Temple and Schur bounds for Fe₃ as a sulfide-bridged triangle

All 3 sites are Fe³⁺ (s = 5/2). H = Σ J Sᵢ·Sⱼ over 3 bonds (model values, cm⁻¹):
J = 250 on 2–3
J = 230 on 1–3
J = 150 on 1–2
Bound E(S), the lowest energy of total spin S, and find the ground state's spin.

Bounds are rounded outwards (lower ones down, upper ones up), and the squared elements w and the terms of Schur's sum are rounded up. Errors and differences come from the printed numbers.

With S(…) summing spins, H is H₀ = 150 S₁·S₂ + 230 S(1,2)·S₃ plus V = 20 S₂·S₃. If S(1,2) has spin a, H₀ has Kambe's levels ε = −40 a(a+1) + 115 S(S+1) − 2318.75. Also 20 S₂·S₃ ≥ −20×(5/2)×(5/2 + 1) = −175.

By Weyl, a sector's nth level is at least its nth ε − 175; ρ is this bound for n = 2. Its first Kambe state has ⟨H⟩ = η ≥ E, where each bond of V adds J × projection factors × the dot product of the groups it joins. V's squared elements w to other states follow from 6j symbols, and only nonzero ones are listed. Temple gives E ≥ η − Σw/(ρ − η) if η < ρ. The Schur complement gives E ≥ L if L < ρ and Σ w/(ε − 175 − L) ≤ η − L.

S = 3/2, 4 multiplets: a = 4 at ε = −2687.5, 3 at −2367.5, 2 at −2127.5, 1 at −1967.5.
  η = −2687.5 + 20×(1/2)×(−25/2) = −2812.5, and ρ = −2542.5.
  To a = 3 at −2367.5: w = 20²×75/28 < 1072
  Temple: E ≥ −2812.5 − 1072/270 ≥ −2816.48.
  Schur: L = −2816.42 works, as 1072/273.92 ≤ 3.914 ≤ 3.92.

S = 1/2, 2 multiplets: a = 3 at ε = −2712.5, 2 at −2472.5.
  η = −2712.5 + 20×(1/2)×(−10) = −2812.5, and ρ = −2647.5.
  To a = 2 at −2472.5: w = 20²×27/16 = 675
  Temple: E ≥ −2812.5 − 675/165 ≥ −2816.60.
  Schur: L = −2816.5 works, as 675/169 ≤ 3.995 ≤ 4.

Diagonalization certifies −2815.4840 ≤ E(3/2) ≤ −2815.4839. Errors from that upper end, relative to η − E ≈ −2812.5 + 2815.4839 = 2.9839, with Schur and Ritz keeping the lowest Kambe states exactly:
  Weyl: ≥ −2862.5 (1576%)
  Temple: ≥ −2816.48 (33%)
  1 state: ≥ −2816.42 (31%), ≤ −2812.5 (100%)
  2 states: ≥ −2815.4914 (0.25%), ≤ −2815.451 (1.1%)
  3 states: ≥ −2815.4841 (<0.01%), ≤ −2815.4837 (<0.01%)
Second-order perturbation theory, −2812.5 − 1072/320 ≈ −2815.85, is too low by 12% of η − E.

For other spins Weyl gives E(5/2) ≥ −2687.5 from a = 5, E(7/2) ≥ −1882.5 from a = 5, E(9/2) ≥ −847.5 from a = 5, and no less for the rest. That leaves S = 1/2 and 3/2 open. With every sector diagonalized, E(3/2) ≤ −2815.4839 and any other spin has E ≥ −2814.978, so 3/2 is lowest, by at least 0.5059 cm⁻¹.